Extending a lower bound as orbitals are added: two C–O σ bonds and one lone pair of formic anhydride

Formic anhydride (C₂H₂O₃, SMILES O=COC=O, with its heavy atoms numbered from the left). Bond lengths in Å: C2–O3, O3–C4 1.36. We keep 6 electrons in 5 localized RHF/6-31G orbitals, and freeze the other 32. Filled in the mean field: 1 = σ(C2–O3), 2 = σ(O3–C4), 3 = p(O5). Empty: 4 = σ*(O3–C4), 5 = σ*(C2–O3).

Let a_p and b_p remove an up and a down electron from orbital p, and E_pq = a_p†a_q + b_p†b_q. Then H = Σ h_pq E_pq + ½ Σ (pq|rs) (E_pq E_rs − δ_qr E_ps) is defined by these rounded integrals, with h_pq = h_qp and (pq|rs) = (qp|rs) = (rs|pq). Any others are set to zero. That can drop small repulsion integrals. With that and the rounding, this H is only a model of the active space. Energies are in millihartree.
h11 = −3513, h22 = −3651, h33 = −2345, h44 = −2306, h55 = −2044, h12 = −326, h13 = −12, h14 = −54, h15 = 391, h23 = 39, h24 = −267, h25 = 26, h34 = −98, h35 = 5, h45 = 18
(11|11) = 840, (11|22) = 560, (11|33) = 229, (11|44) = 478, (11|55) = 701, (22|22) = 840, (22|33) = 301, (22|44) = 701, (22|55) = 478, (33|33) = 740, (33|44) = 364, (33|55) = 214, (44|44) = 668, (44|55) = 414, (55|55) = 668
(12|12) = 32, (14|14) = 22, (15|15) = 174, (23|23) = 6, (24|24) = 174, (25|25) = 22, (34|34) = 39, (45|45) = 17
(11|12) = 37, (11|14) = −13, (11|15) = −102, (11|23) = 21, (11|24) = 142, (11|25) = −31, (11|34) = 44, (11|35) = −8, (11|45) = 20, (22|12) = 37, (22|13) = 7, (22|14) = 31, (22|15) = −142, (22|23) = 14, (22|24) = 102, (22|25) = 13, (22|34) = 70, (22|35) = −2, (22|45) = 20, (33|12) = 9, (33|13) = 5, (33|14) = 12, (33|15) = −12, (33|23) = −7, (33|24) = −50, (33|34) = −98, (33|35) = 13, (33|45) = −7, (44|12) = 16, (44|13) = 6, (44|14) = 24, (44|15) = −116, (44|24) = 22, (44|25) = 15, (44|34) = 52, (44|45) = 20, (55|12) = 16, (55|13) = −2, (55|14) = −15, (55|15) = −22, (55|23) = 17, (55|24) = 116, (55|25) = −24, (55|34) = 35, (55|35) = −7, (55|45) = 20
(12|13) = 4, (12|14) = 19, (12|15) = −19, (12|23) = 2, (12|24) = 19, (12|25) = −19, (12|34) = 2, (12|35) = −3, (12|45) = −15, (13|14) = 4, (13|15) = −3, (13|25) = −2, (13|45) = −2, (14|23) = −2, (14|24) = −11, (14|25) = −12, (14|34) = 3, (14|35) = −2, (14|45) = −15, (15|23) = −11, (15|24) = −67, (15|25) = −11, (15|34) = −17, (15|35) = −2, (15|45) = −16, (23|24) = 28, (23|45) = 2, (24|34) = 9, (24|45) = 16, (25|35) = 3, (25|45) = 15, (34|35) = −3, (34|45) = 4, (35|45) = 2

We have numbered the empty orbitals roughly in order of falling occupation, from a preliminary diagonalization of the whole active space. We begin with orbitals 1 to 4, dropping every term of H that has another, and then bring back orbital 5. H, E₀, the operators and the sums over orbitals always refer to the orbitals kept so far.

E₀ is the lowest energy of this finite-basis H for 6 electrons with total spin 0. ⟨H⟩ is linear in the moments γ_pq = ⟨E_pq⟩ and Γ(pq|rs) = ⟨E_pq E_rs⟩ − δ_qr γ_ps, the spin-free one- and two-electron reduced density matrices (RDMs). As H is real, we can take the state to be real, with γ_pq = γ_qp and Γ(pq|rs) = Γ(rs|pq) = Γ(qp|sr). Minimizing ⟨H⟩ over all values of the moments that meet a chosen set of necessary conditions is a semidefinite program, and gives a lower bound (the variational 2-RDM method, or bootstrap).

Our operators are the excitations E_pq, the triplet excitations M_pq = √6 b_p†a_q, the singlet pairs S_pq = b_q a_p + b_p a_q, the triplet pairs T_pq = √6 a_q a_p, the hole pairs S† and T†, and c_p = √2 a_p and c†. The square roots only clear fractions. Averaging a state over all directions of its spin leaves γ and Γ unchanged, so we always do so, for trial states too. Then γ and Γ determine the averages of our operators' products. Normal ordering gives
⟨M_pq†M_rs⟩ = 3δ_pr γ_qs − Γ(qp|rs) − 2Γ(qs|rp)
⟨S_pq†S_rs⟩ = Γ(pr|qs) + Γ(ps|qr)
⟨T_pq†T_rs⟩ = Γ(pr|qs) − Γ(ps|qr)
For holes, add 2δ_pq w_rs + 2δ_rs w_pq − δ_ps w_rq − δ_rq w_ps to each Γ(pq|rs), where w = δ − γ.

The N-representability conditions that we impose are:
- Sum rules, two for the number of electrons and one for the total spin: Σ γ_pp = 6, Σ_r Γ(pq|rr) = 5γ_pq and Σ_r Γ(pr|rq) = −γ_pq.
- Box bounds: 0 ≤ γ_pp ≤ 2, 0 ≤ Γ(pp|qq) ≤ 4, and any other γ is within ±1 and Γ within ±2.
- ⟨A†A⟩ ≥ 0 for each single operator A above.
- The square O†O has ⟨O†O⟩ ≥ 0 for every real combination O of the operators in a chosen basis, so that their moment matrix ⟨A†B⟩ is positive semidefinite. It has a block for each type of operator, and the constant 1 counts as type E. Complete blocks give the P (S, T), Q (S†, T†) and G (E, M) conditions. With only two holes, as at the start, Q alone would already be exact.

This H is small enough to diagonalize, so we do that first. To make a trial state, we take the main kets of the exact lowest state, and optimize and round their amplitudes. This trial state, which we don't normalize, gives an upper bound. In its kets, pq creates the singlet pair a_p†b_q† + a_q†b_p†, and pp creates a_p†b_p†.
ψ = 500|11 22 33⟩ − 37|11 33 44⟩ − 9|11 22 44⟩ − 6|12 33 44⟩ + 4|11 23 44⟩ − 4|22 33 44⟩
Its energy is U ≈ −12328.298, and its correlation energy, counted from its first ket, is 14.3. The orbitals hold 2.00, 1.99, 2.00 and 0.01 electrons. By the gap we mean U minus the lower bound, and by a gain or loss a rise or fall of the lower bound. We also solve with complete blocks beforehand, and use that bound and E₀ to judge our progress and decide when to stop.

We start with the operators that act only within orbitals {1, 3} or {2, 4}:
Complete blocks: c, c†
Block E: 1, E11, E13, E22, E24, E31, E33, E42, E44
Block M: M11, M13, M22, M24, M31, M33, M42, M44
Block S: all but S12, S14, S23 and S34
Block S†: all but S12†, S14†, S23† and S34†
Block T: T13, T24
Block T†: T13†, T24†
The bound is then −14189.

At each step we look for single operators or small groups that would rule out the current minimizer, and shortlist them, mainly by cheap estimates that use ψ. We try each candidate by solving again, and keep the one that raises the bound most per operator. Those that we show or work through are picked afterwards: the winner, and a sample that favours large gains and violations. Choices are made before rounding, and ties or very near ties are broken arbitrarily. Gains, losses and computed bounds follow from the rounded gaps, so a very small gain or loss shows as zero. Moments, matrix entries, weights and other diagnostics are each rounded from unrounded values, so they can disagree in the last digits, or show as zero when small. Numbers are computed in floating point unless they are called proved. Proved bounds are rounded outwards, and the windows between them come from the printed numbers, as do percentages. By the minimizer we mean the optimal moments, taken near their analytic centre if they aren't unique.

The dual solution is a certificate: it writes ⟨H⟩ as the bound plus nonnegative terms, such as weighted squares. A term's slack is its value in ψ, so the slacks add up to the gap and show where the bound, or ψ, falls short. In a tight certificate, an operator's square can therefore have a large weight only if the operator nearly annihilates ψ. A certificate's split into squares isn't unique, so squares that we quote in different places can come from different splits. In tables, O combines the new operators, and perhaps some already in the basis, so that its square has a negative average at the minimizer.

Step 1. The gap is 1861. We try 33 candidates, and show 6.
Slack in each block or other part of the certificate, leaving out any that rounds to zero: box bounds 1827, M 1, S† 1, c† 32.
The off-diagonal moments that lower the minimizer's energy most, relative to ψ, are Γ(33|34) = 2 (0.00 in ψ; coefficient −196 in ⟨H⟩, counting every term with this moment), Γ(22|34) = −2 (0.00 in ψ; coefficient 140 in ⟨H⟩), Γ(34|44) = −1.73 (0.00 in ψ; coefficient 104 in ⟨H⟩) and Γ(11|12) = −1.99 (0.00 in ψ; coefficient 74 in ⟨H⟩).
add | O | ⟨O†O⟩ | in ψ | gain
E21 | E21 + 0.7 E13 + 0.7 E24 | −5.6 | 0.02 | 379
E34 | E24 + E34 | −3.9 | 0.01 | 840
M14 | M14 + 0.7 M11 − 0.7 M22 | −17 | <0.1 | 457
M34 | M33 + M34 | −13 | <0.1 | 878
S12† | S12† + S24† | −8.0 | <0.01 | 363
S34† | S33† − S34† | −9.0 | <0.01 | 808
We keep M34, which moves an electron from σ*(O3–C4) to p(O5) and flips its spin. Since M34 puts an electron into the nearly full p(O5), it nearly annihilates ψ, and its square averages to only 0.0023 there. The new certificate has M34 in the square of M34 + 0.56 M33 − 0.14 M22 + 0.06 M24 + …, with weight 89, and its cross terms with M34 supply 51 of the coefficient 56 of Γ(23|42) in ⟨H⟩.

Steps 2 to 7, showing only what we keep:
step | gap | add | O | ⟨O†O⟩ | in ψ | gain
2 | 983 | E14 | E14 + E31 | −4.0 | <0.01 | 497
3 | 486 | E32 | E31 − E32 | −4.0 | <0.01 | 363
4 | 122.7 | E12 | E12 + E31 | −4.0 | <0.01 | 120.7
5 | 1.960 | S12† | S12† − 0.7 S22† − 0.1 S44† | −0.014 | 0.0052 | 0.941
6 | 1.019 | M43 | M34 + 0.9 M24 − 0.1 M42 − 0.06 M43 | −0.018 | 0.012 | 0.506
7 | 0.513 | E23 | E13 − 0.7 E32 + 0.4 E23 − 0.4 E31 | −0.0011 | 0.00027 | 0.185

With 7 operators added, the gap is 0.328. We stop here, and accept this gap against the 0.065 that complete blocks would leave. We try removing each operator in turn, and drop 18 that add little. We keep these, with a gap of 0.328:
Block E: all but E11, E21, E34, E41 and E43
Block M: all but M12, M14, M21, M23, M32, M41 and M44
Block S†: all but S14†, S23† and S34†
Block T†: T13†, T24†

The sum-of-squares certificate for the conditions that we chose, rounded to rational numbers and verified in exact arithmetic, proves E₀ ≥ −12328.627.

With the trial state, we have proved −12328.627 ≤ E₀ ≤ −12328.298, a window of 0.329, or 2.3% of ψ's correlation energy. Our earlier diagonalization gave E₀ ≈ −12328.363, so the lower bound is off by 0.264 and the upper by 0.065.

Now bring back orbital 5, σ*(C2–O3). That can lower E₀, so the last lower bound need not hold.

As before, we first diagonalize H, solve with complete blocks, and make a trial state:
ψ = 500|11 22 33⟩ − 36|11 33 44⟩ − 36|22 33 55⟩ − 9|11 22 44⟩ + 8|15 24 33⟩ − 5|12 33 44⟩ − 5|12 33 55⟩ + 4|11 23 44⟩ − 4|11 33 55⟩ + 4|15 22 34⟩ − 4|22 33 44⟩ − 3|12 33 45⟩ + 3|33 44 55⟩ − 2|11 24 33⟩ + 2|11 25 33⟩ + 2|15 22 33⟩ + |11 22 45⟩ − |15 22 44⟩ + |15 33 44⟩
Its energy is U ≈ −12346.441, and its correlation energy, counted from its first ket, is 32. The orbitals hold 1.99, 1.99, 2.00, 0.01 and 0.01 electrons.

With the basis that we have, the bound is −16531.

No operator in the basis acts on the new orbital yet. So for as long as box bounds account for over 30% of the gap, we try whole classes of operators that do, and keep the class that gains most per operator if it closes at least a fifth of the gap. The gap is 4185.
Terms with most slack, taking at most one from each block: 174(2 + Γ(15|15)) has 323; 148(2 + Γ(15|55)) has 297.
Off the diagonal, the energy is lowered most by Γ(15|22) = 2 (0.01 in ψ; coefficient −284 in ⟨H⟩), Γ(15|44) = 2 (0.00 in ψ; coefficient −232 in ⟨H⟩) and Γ(11|15) = 2 (0.01 in ψ; coefficient −204 in ⟨H⟩).
add | gain
E15, E25, E35, E45 | 2817
E15, E25, E35, E45, E51, E52, E53, E54, E55 | 3995
E51, E52, E53, E54 | 2355
M15, M25, M35, M45 | 1904
M15, M25, M35, M45, M51, M52, M53, M54, M55 | 3041
M51, M52, M53, M54 | 1317
S15, S25, S35, S45, S55 | 626
S15†, S25†, S35†, S45†, S55† | 2333
T15, T25, T35, T45 | 20
T15†, T25†, T35†, T45† | 66
We keep E15, E25, E35 and E45.

The gap is 1368.
Terms with most slack: 174(2 + Γ(15|15)) has 323; 160(2 + Γ(15|55)) has 320; 38(2 − Γ(12|15)) has 76.
Off the diagonal, the energy is lowered most by Γ(11|15) = 2.00 (0.01 in ψ; coefficient −204 in ⟨H⟩), Γ(15|15) = −2 (−0.14 in ψ; coefficient 174 in ⟨H⟩) and Γ(45|55) = −2 (0.00 in ψ; coefficient 40 in ⟨H⟩).
add | gain
E51, E52, E53, E54 | 831
E51, E52, E53, E54, E55 | 1178
M15, M25, M35, M45 | 592
M15, M25, M35, M45, M51, M52, M53, M54, M55 | 1181
M51, M52, M53, M54 | 477
S15, S25, S35, S45, S55 | 344
S15†, S25†, S35†, S45†, S55† | 1024
T15, T25, T35, T45 | 1
T15†, T25†, T35†, T45† | 26
We keep E51, E52, E53, E54 and E55.

The gap is 190.1.
Terms with most slack: 34(2 − Γ(15|43)) has 68; 34(2 − Γ(15|34)) has 67.
Off the diagonal, the energy is lowered most by Γ(15|43) = 2 (0.00 in ψ; coefficient −34 in ⟨H⟩), Γ(15|34) = 2 (0.03 in ψ; coefficient −34 in ⟨H⟩), Γ(15|15) = −0.32 (−0.14 in ψ; coefficient 174 in ⟨H⟩) and Γ(34|54) = −2 (0.00 in ψ; coefficient 8 in ⟨H⟩).
add | gain
M15, M25, M35, M45 | 141.4
M15, M25, M35, M45, M51, M52, M53, M54, M55 | 163.3
M51, M52, M53, M54 | 142.2
S15, S25, S35, S45, S55 | 0.5
S15†, S25†, S35†, S45†, S55† | 107.2
T15, T25, T35, T45 | 0.0
T15†, T25†, T35†, T45† | 52.1
We keep M51, M52, M53 and M54.

Steps 1 to 5, showing only what we keep:
step | gap | add | O | ⟨O†O⟩ | in ψ | gain
1 | 47.9 | E34 | E25 − E34 | −1.3 | <0.01 | 22.8
2 | 25.13 | S55† | S11† + 0.2 S55† | −0.080 | 0.065 | 11.62
3 | 13.51 | E21 | E21 − 0.9 E15 | −0.14 | 0.023 | 3.69
4 | 9.82 | M15 | M15 − 0.8 M24 + 0.1 M42 − 0.1 M51 | −0.10 | 0.012 | 3.42
5 | 6.40 | E43 | E15 + 0.1 E51 − 0.05 E43 − 0.04 E42 | −0.0042 | 0.0043 | 1.46

Step 6. The gap is 4.94. We try 32 candidates, and show 7.
Terms with most slack: the square of E22 + 0.91 E44 + 0.63 E12 − 3.16 + … with weight 284 has 1.2; the square of S33† + 0.89 S11† + 0.75 S22† − 0.44 S12† + … with weight 45 has 0.44.
Off the diagonal, the energy is lowered most by Γ(15|15) = −0.160 (−0.143 in ψ; coefficient 174 in ⟨H⟩), Γ(33|34) = 0.015 (0.000 in ψ; coefficient −196 in ⟨H⟩), Γ(24|24) = −0.159 (−0.143 in ψ; coefficient 174 in ⟨H⟩) and γ12 = 0.007 (0.003 in ψ; coefficient −652 in ⟨H⟩).
add | O | ⟨O†O⟩ | in ψ | gain
E41 | E14 − 0.6 E24 − 0.08 E42 + 0.05 E41 | −0.0030 | 0.0055 | 1.02
M21 | M22 − 0.5 M21 − 0.2 M54 | −0.0050 | 0.011 | 0.33
M21, M44, M55 | M22 + 0.6 M44 − 0.5 M55 − 0.4 M21 | −0.015 | 0.0060 | 1.04
M35 | M33 − 0.9 M35 | −0.0077 | 0.0015 | 0.13
M41 | M24 − 0.08 M42 + 0.03 M41 | −0.0051 | 0.0034 | 0.48
S15† | S15† − S24† | −0.013 | 0.0046 | 0.58
T15† | T15† − T24† | −0.018 | 0.0013 | 0.82
We keep E41, which moves an electron from σ(C2–O3) to σ*(O3–C4).

Step 7. The gap is 3.92. We try 32 candidates.
As a check, we then solve for each operator not yet in block M, with these gains: M12 → 0.07; M14 → 0.02; M21 → 0.10; M23 → 0.02; M25 → 0.03; M32 → 0.14; M35 → 0.08; M41 → 0.17; M44 → 0.30; M45 → 0.02; M55 → 0.30.
And for each not yet in block S†: S14† → 0.01; S15† → 0.64; S23† → 0.08; S25† → 0.02; S34† → 0.15; S35† → 0.10; S45† → 0.16.
And for each not yet in block T†: T12† → 0.00; T14† → 0.23; T15† → 0.73; T23† → 0.00; T25† → 0.01; T34† → 0.12; T35† → 0.01; T45† → 0.01.
The best of these is also the best of our candidates. We keep T15†, which puts a triplet pair into σ(C2–O3) and σ*(C2–O3). Since T15† puts an electron into the nearly full σ(C2–O3), it nearly annihilates ψ, and its square averages to only 0.0012 there. The new certificate has T15† in the square of T15† − 0.36 T24† + …, with weight 166.

Step 8. The gap is 3.19. We try 31 candidates, and show 9.
Slack by part: single operators 0.07, E 2.33, M 0.30, S† 0.21, T† 0.28.
Terms with most slack: the square of E22 + 0.94 E44 + 0.65 E12 − 2.95 + … with weight 260 has 0.8; the square of S33† + 0.68 S22† + 0.54 S11† + 0.15 S12† + … with weight 86 has 0.17.
(a) The minimizer has Γ(34|35) = 0.030 (0.004 in ψ; coefficient −6 in ⟨H⟩). For A = S12†, B = S33† and C = S45†,
⟨A†A⟩ = 2 − γ11 − γ22 + Γ(11|22) + Γ(12|21) = 0.0025
⟨A†B⟩ = 2Γ(13|23) = −0.0023, ⟨B†B⟩ = 4 − 4γ33 + 2Γ(33|33) = 0.0033
⟨A†C⟩ = Γ(14|25) + Γ(15|24) = 0.046, ⟨B†C⟩ = 2Γ(34|35) = 0.060, ⟨C†C⟩ = 2 − γ44 − γ55 + Γ(44|55) + Γ(45|54) = 1.98
So O = A + B − 0.05C has ⟨O†O⟩ = −0.0045, against 0.0014 in ψ.
Adding S45† gains 0.16.
(b) The minimizer has γ55 = 0.0156 (0.0127 in ψ) and γ12 = 0.0063 (0.0031 in ψ; coefficient −652 in ⟨H⟩). For A = T15† and B = T25†,
⟨A†A⟩ = 6 − 3γ11 − 3γ55 + Γ(11|55) − Γ(15|51) = 0
⟨A†B⟩ = −3γ12 + Γ(12|55) − Γ(15|52) = −0.0108, ⟨B†B⟩ = 6 − 3γ22 − 3γ55 + Γ(22|55) − Γ(25|52) = 0.031
So O = A + 0.3B has ⟨O†O⟩ = −0.0037, against 0.0015 in ψ.
Adding T25† gains 0.34.
(c) The minimizer has Γ(22|23) = −0.0030 (−0.0009 in ψ; coefficient 28 in ⟨H⟩). For A = M22 and B = M32,
⟨A†A⟩ = 3γ22 − 3Γ(22|22) = 0.002
⟨A†B⟩ = −3Γ(22|23) = 0.0089, ⟨B†B⟩ = 3γ22 − 2Γ(22|33) − Γ(23|32) = 0.004
So O = A − 0.9B has ⟨O†O⟩ = −0.011, against 0.0038 in ψ.
Adding M32 gains 0.13.
Gains from other candidates: M14 → 0.02; M41 → 0.21; M44 → 0.33; M55 → 0.33; S15† → 0.06; S25† → 0.02.
We keep T25†, which puts a triplet pair into σ(O3–C4) and σ*(C2–O3). The new certificate has T25† in the square of T15† + 0.17 T25† − 0.14 T24† + …, with weight 199, and its cross terms with T25† supply −202 of the coefficient −652 of γ12 in ⟨H⟩.

Step 9. The gap is 2.849. We try 29 candidates, and show 10.
Off the diagonal, the energy is lowered most by Γ(33|34) = 0.011 (0.000 in ψ; coefficient −196 in ⟨H⟩), Γ(15|15) = −0.155 (−0.143 in ψ; coefficient 174 in ⟨H⟩), γ34 = 0.010 (0.000 in ψ; coefficient −196 in ⟨H⟩) and Γ(24|24) = −0.151 (−0.143 in ψ; coefficient 174 in ⟨H⟩).
add | O | ⟨O†O⟩ | in ψ | gain
M32 | M22 − 0.9 M32 | −0.010 | 0.0038 | 0.124
M35 | M33 − 0.9 M35 + 0.7 M34 − 0.03 M43 | −0.0085 | 0.0029 | 0.087
M55 | M11 + 0.5 M55 | −0.0031 | 0.0030 | 0.131
S11, S44, S55 | S55 + 0.5 S44 + 0.1 S11 | −0.0093 | 0.012 | 0.084
S34† | S33† − 0.9 S34† + 0.02 S44† | −0.0032 | 0.00028 | 0.143
S45† | S12† + S33† − 0.05 S45† | −0.0035 | 0.0014 | 0.149
T14† | T24† + 0.3 T14† | −0.0023 | 0.0016 | 0.215
T23† | T15† − 0.6 T23† | −0.0015 | 0.0012 | 0.030
T34† | T24† − T34† | −0.0053 | 0.0013 | 0.137
T35† | T35† − 0.2 T25† | −0.0013 | 0.0020 | 0.037
We keep T14†, which puts a triplet pair into σ(C2–O3) and σ*(O3–C4).

Step 10. The gap is 2.634. We try 27 candidates, and show 8.
add | O | ⟨O†O⟩ | in ψ | gain
M25 | M24 − 0.6 M25 − 0.08 M42 | −0.0043 | 0.0011 | 0.104
M32 | M32 − 0.9 M22 | −0.0070 | 0.0031 | 0.144
M35 | M33 − M35 + 0.9 M34 − 0.03 M43 | −0.014 | 0.0025 | 0.143
S11, S44, S55 | S55 + 0.6 S44 + 0.1 S11 | −0.012 | 0.015 | 0.082
S23† | S23† + 0.8 S11† − 0.6 S33† + 0.1 S55† | −0.011 | 0.0072 | 0.128
S45† | S12† + 0.7 S33† − 0.05 S45† | −0.0042 | 0.0012 | 0.139
T23† | T15† − 0.7 T23† | −0.0035 | 0.0012 | 0.042
T34† | T34† − 0.9 T24† | −0.0035 | 0.0011 | 0.118
We keep M32, which moves an electron from σ(O3–C4) to p(O5) and flips its spin. The new certificate has M32 in the square of M15 − 0.93 M32 + 0.58 M22 − 0.39 M34 + …, with weight 20, and its cross terms with M32 supply −30 of the coefficient −100 of Γ(24|33) in ⟨H⟩.

Step 11. The gap is 2.490. We try 27 candidates, and show 9.
add | O | ⟨O†O⟩ | in ψ | gain
M35 | M33 − 0.8 M35 + 0.4 M34 | −0.0076 | 0.0018 | 0.146
M45 | M32 − 0.8 M31 − 0.5 M22 + 0.3 M45 − 0.2 M54 − 0.01 M52 | −0.0014 | 0.0066 | 0.031
S11, S44, S55 | S55 + 0.5 S44 + 0.1 S11 | −0.012 | 0.012 | 0.107
S14† | S22† − 0.2 S11† + 0.2 S14† + 0.07 S44† | −0.00024 | 0.00066 | 0.011
S23† | S23† + 0.8 S11† + 0.08 S55† | −0.0069 | 0.0028 | 0.071
S25† | S33† − 0.9 S11† + 0.3 S25† − 0.07 S55† | −0.00051 | 0.0016 | 0.002
S34† | S34† − 0.7 S33† | −0.0025 | 0.0010 | 0.150
S45† | S12† + 0.7 S33† − 0.05 S45† | −0.0043 | 0.0012 | 0.143
T34†, T35† | T34† − T35† | −0.0039 | 0.0023 | 0.191
We keep S34†, which puts a singlet pair into p(O5) and σ*(O3–C4).

Step 12. The gap is 2.340. We try 25 candidates, and show 11.
Slack by part: single operators 0.01, E 1.77, M 0.20, S† 0.20, T† 0.16.
(a) The minimizer has Γ(24|24) = −0.149 (−0.143 in ψ; coefficient 174 in ⟨H⟩) and Γ(22|44) = 0.0054 (0.0043 in ψ). For A = M24, B = M34, C = M42 and D = M41,
⟨A†A⟩ = 3γ44 − 2Γ(22|44) − Γ(24|42) = 0.03416
⟨A†B⟩ = −2Γ(23|44) − Γ(24|43) = 0.00454, ⟨B†B⟩ = 3γ44 − 2Γ(33|44) − Γ(34|43) = 0.0054
⟨A†C⟩ = −3Γ(24|24) = 0.4460, ⟨B†C⟩ = −3Γ(24|34) = 0.043, ⟨C†C⟩ = 3γ22 − 2Γ(22|44) − Γ(24|42) = 5.95
⟨A†D⟩ = −3Γ(14|24) = −0.073, ⟨B†D⟩ = −3Γ(14|34) = 0.054, ⟨C†D⟩ = 3γ12 − 2Γ(12|44) − Γ(14|42) = 0.01, ⟨D†D⟩ = 3γ11 − 2Γ(11|44) − Γ(14|41) = 5.92
So O = A − 0.4B − 0.07C + 0.02D has ⟨O†O⟩ = −0.00093, against 0.00091 in ψ.
Adding M41 gains 0.113.
(b) The minimizer has Γ(34|35) = 0.023 (0.004 in ψ; coefficient −6 in ⟨H⟩). For A = S12†, B = S33† and C = S45†,
⟨A†A⟩ = 2 − γ11 − γ22 + Γ(11|22) + Γ(12|21) = 0.0009
⟨A†B⟩ = 2Γ(13|23) = −0.0011, ⟨B†B⟩ = 4 − 4γ33 + 2Γ(33|33) = 0.003
⟨A†C⟩ = Γ(14|25) + Γ(15|24) = 0.060, ⟨B†C⟩ = 2Γ(34|35) = 0.047, ⟨C†C⟩ = 2 − γ44 − γ55 + Γ(44|55) + Γ(45|54) = 1.98
So O = A + 0.6B − 0.05C has ⟨O†O⟩ = −0.0032, against 0.0012 in ψ.
Adding S45† gains 0.117.
Gains from other candidates: M21 → 0.068; M25 → 0.082; M35 → 0.111; M45 → 0.035; S11, S44 and S55 → 0.112; S22, S44 and S55 → 0.029; S23† → 0.067; S25† → 0.005; T35† → 0.056.
We keep S45†, which puts a singlet pair into σ*(O3–C4) and σ*(C2–O3). To see why S12† and S45† go together, note that S12†|15 24 33⟩ = S45†|11 22 33⟩ and S12†|12 33 45⟩ = −2 S45†|11 22 33⟩. In ψ, |15 24 33⟩, |12 33 45⟩ and |11 22 33⟩ have amplitudes 8, −3 and 500, so they cancel in S12† − 0.028 S45†. Its square averages to 0.00085 in ψ, against 0.0024 for S12† alone. The new certificate has S45† in the square of S33† + 0.61 S12† + 0.48 S22† − 0.03 S45† + …, with weight 48, and its cross terms with S45† supply −5.3 of the coefficient −6 of Γ(34|35) in ⟨H⟩.

Step 13. The gap is 2.223. We try 23 candidates, and show 9.
(a) The minimizer has Γ(24|24) = −0.149 (−0.143 in ψ; coefficient 174 in ⟨H⟩) and Γ(22|44) = 0.0052 (0.0043 in ψ). For A = M24, B = M34, C = M42 and D = M41,
⟨A†A⟩ = 3γ44 − 2Γ(22|44) − Γ(24|42) = 0.03407
⟨A†B⟩ = −2Γ(23|44) − Γ(24|43) = 0.00448, ⟨B†B⟩ = 3γ44 − 2Γ(33|44) − Γ(34|43) = 0.0049
⟨A†C⟩ = −3Γ(24|24) = 0.4458, ⟨B†C⟩ = −3Γ(24|34) = 0.043, ⟨C†C⟩ = 3γ22 − 2Γ(22|44) − Γ(24|42) = 5.95
⟨A†D⟩ = −3Γ(14|24) = −0.071, ⟨B†D⟩ = −3Γ(14|34) = 0.049, ⟨C†D⟩ = 3γ12 − 2Γ(12|44) − Γ(14|42) = 0.01, ⟨D†D⟩ = 3γ11 − 2Γ(11|44) − Γ(14|41) = 5.93
So O = A − 0.4B − 0.07C + 0.02D has ⟨O†O⟩ = −0.00086, against 0.00091 in ψ.
Adding M41 gains 0.102.
(b) The minimizer has Γ(45|45) = −0.0046 (0.003 in ψ; coefficient 17 in ⟨H⟩), Γ(14|14) = −0.052 (−0.02 in ψ; coefficient 22 in ⟨H⟩), Γ(11|11) = 1.99, Γ(15|15) = −0.152, Γ(44|44) = 0.012 and Γ(55|55) = 0.0117. For O = S55 + 0.6 S44 + 0.1 S11,
⟨O†O⟩ = 2Γ(55|55) + 0.72Γ(44|44) + 0.02Γ(11|11) + 2.4Γ(45|45) + 0.4Γ(15|15) + 0.24Γ(14|14) = 0.0234 + 0.0086 + 0.0398 − 0.0110 − 0.0608 − 0.0125 = −0.0125, against 0.015 in ψ.
Adding S11, S44 and S55 gains 0.101.
Gains from other candidates: M35 → 0.100; M44 → 0.067; M55 → 0.067; S23† → 0.076; S25† → 0.003; S35† → 0.038; T35† → 0.036.
We keep M41, which moves an electron from σ(C2–O3) to σ*(O3–C4) and flips its spin.

Step 14. The gap is 2.121. We try 22 candidates, and show 7.
Off the diagonal, the energy is lowered most by Γ(33|34) = 0.009 (0.000 in ψ; coefficient −196 in ⟨H⟩), γ34 = 0.009 (0.000 in ψ; coefficient −196 in ⟨H⟩) and Γ(15|15) = −0.151 (−0.143 in ψ; coefficient 174 in ⟨H⟩).
add | O | ⟨O†O⟩ | in ψ | gain
M12 | M15 − 0.2 M24 − 0.077 M51 + 0.07 M12 + 0.02 M42 + 0.01 M52 | −0.00010 | 0.00034 | 0.021
M14 | M15 − 0.5 M14 − 0.08 M51 + 0.01 M41 | −0.0024 | 0.00079 | 0.022
M35 | M15 − M35 + 0.8 M33 − 0.08 M51 + 0.03 M52 | −0.0080 | 0.0041 | 0.076
M44 | M11 − M44 − 0.7 M22 | −0.0025 | 0.011 | 0.084
M55 | M11 + 0.6 M55 | −0.0014 | 0.0026 | 0.084
S11, S44, S55 | S55 + 0.6 S44 + 0.1 S11 | −0.012 | 0.015 | 0.113
S23† | S23† + 0.8 S11† + 0.1 S55† | −0.0070 | 0.0080 | 0.099
We keep S23†, which puts a singlet pair into σ(O3–C4) and p(O5). The new certificate has S23† in the square of S34† − 0.55 S11† − 0.45 S24† − 0.42 S23† + …, with weight 49, and its cross terms with S23† supply −42 of the coefficient −100 of Γ(24|33) in ⟨H⟩.

With 27 operators added, the gap is 2.022. We stop here to keep the program small. We try removing each operator in turn, and drop M13, M33, M53, M54, S13† and T13†, which add little. The gap is then 2.090.

The sum-of-squares certificate for the conditions that we chose, rounded to rational numbers and verified in exact arithmetic, proves E₀ ≥ −12348.532. These are some of its main squares:
weight | operator | slack
591 | E15 − 0.16 E24 − 0.12 E22 − 0.09 E44 + … | 0.15
542 | E24 − 0.26 E33 − 0.22 E44 + 0.92 + … | 0.11
267 | E22 + 0.97 E44 + 0.58 E33 − 3.17 + … | 0.50
131 | M15 − 0.22 M24 + 0.13 M11 + 0.1 M31 + … | 0.04
124 | M24 − 0.27 M34 − 0.17 M22 + 0.15 M32 + … | 0.03
The sum E22 + E44 counts the electrons in σ(O3–C4) and σ*(O3–C4) together, and that number fluctuates much less than its parts: its variance is 0.0026 in ψ, against 0.023 for E22 alone.

With the trial state, we have proved −12348.532 ≤ E₀ ≤ −12346.441, a window of 2.091, or 6.5% of ψ's correlation energy. Our earlier diagonalization gave E₀ ≈ −12346.561, so the lower bound is off by 1.971 and the upper by 0.120.

Here is a summary, with the gaps that complete blocks would leave, alone and with the T1 and T2 conditions (⟨O†O + OO†⟩ ≥ 0 for every cubic O):
orbitals | operators kept | gap | with P, Q and G | with T1 and T2 too
4 | 30 | 0.328 | 0.065 | 0.065
5 | 51 | 2.090 | 0.814 | 0.121